Slowest relaxation of a stirred mixture of 2 species

N particles react by
2A ⇌ A + B, k = 4 forward, 2 back
2A ⇌ 2B, k = 4 forward, 1 back
A + B ⇌ 2B, k = 2 forward, 1 back
at rates k·nn′/N, or k·n(n − 1)/N for like reactants. Bound the master equation's least nonzero decay rate Δ, over all compositions, as N → ∞.

All bounds are rounded outwards (lower ones down, upper ones up). The percentage width comes from the printed bounds.

Write dp/dt = −Hp/N. Detailed balance holds at A:B = 1:2, so H is similar to a sum of positive terms hᵢⱼ, one for each pair of particles. Two particles: H = [[16,−2,−2], [−8,4,−2], [−8,−2,4]] on AA,AB,BB. So a pair term has norm 18.

Upper bounds. The fractions obey a′ = −12a² + 3b², b′ = 12a² − 3b². Near an equilibrium, linear observables are eigenfunctions up to an error of order 1/√N, so each nonzero eigenvalue x of the linearized dynamics is at least Δ. Its matrix is minus the Jacobian. For example, by composition A:B,
1:2 has [[8,−4], [−8,4]], x(x − 12) = 0, so Δ ≤ 12.

Lower bounds. H² sums products of pair terms that coincide (≥ 0), share one particle (T) or are disjoint (R ≥ 0). If T + tR ≥ κH for n particles and some fixed t, averaging over the n-subsets of N particles gives T + tR(n − 3)/(N − 3) ≥ κH(N − 2)/(n − 2). For large N the left side is at most H², so Δ ≥ κ/(n − 2). For n = 3, κ is the least generalized eigenvalue away from the zero mode. On the class of connected states on which H acts:
AAA,AAB,ABB,BBB: H = [[48,−4,−2,0], [−24,24,−6,−6], [−24,−12,12,−6], [0,−8,−4,12]], T = [[1584,−192,−60,36], [−1152,432,−72,−72], [−720,−144,180,−72], [288,−96,−48,108]], κ³ − 57κ² + 900κ − 4104 = 0, κ = 8.232
So Δ ≥ 8.23.
For n = 4, t = 1, κ is the least generalized eigenvalue away from the zero mode. On the class of connected states on which H acts:
AAAA,AAAB,AABB,ABBB,BBBB: H = [[96,−6,−2,0,0], [−48,60,−10,−6,0], [−48,−30,36,−12,−12], [0,−24,−16,24,−12], [0,0,−8,−6,24]], T + R = [[7872,−768,−168,60,24], [−6144,3360,−624,−276,192], [−4032,−1872,1512,−360,−360], [1920,−1104,−480,768,−384], [384,384,−240,−192,528]], κ = 18.75
So Δ ≥ 9.37.

Lower bounds on Δ as n grows. Knabe's version uses only the n-particle gap ε and the pair term's norm, and the other columns are κ/(n − 2):
n | largest matrix | gap ε of H ≥ | Knabe (ε − 18)/(n − 2) | t = 0 | t = 1 | t = 100 | seconds
3 | 4 | 16.07 | none | 8.23 | 8.23 | 8.23 | 0.01
4 | 5 | 29.02 | 5.51 | 8.33 | 9.37 | 11.930 | 0.02
5 | 6 | 42.56 | 8.18 | 8.39 | 10.0 | 11.967 | 0.02
7 | 8 | 67.85 | 9.97 | 8.45 | 10.8 | 11.984 | 0.02
10 | 11 | 104.3 | 10.7 | 8.48 | 11.25 | 11.9912 | 0.02
15 | 16 | 164.6 | 11.2 | 8.50 | 11.53 | 11.9949 | 0.02
25 | 26 | 284.7 | 11.5 | 8.51 | 11.73 | 11.9972 | 0.02

So 11.9972 ≤ Δ ≤ 12, a width of 0.023% of the upper bound. A worst state (uncertified) at n = 25, t = 100 has mean composition 35:65%, against 33:67% for the best equilibrium above.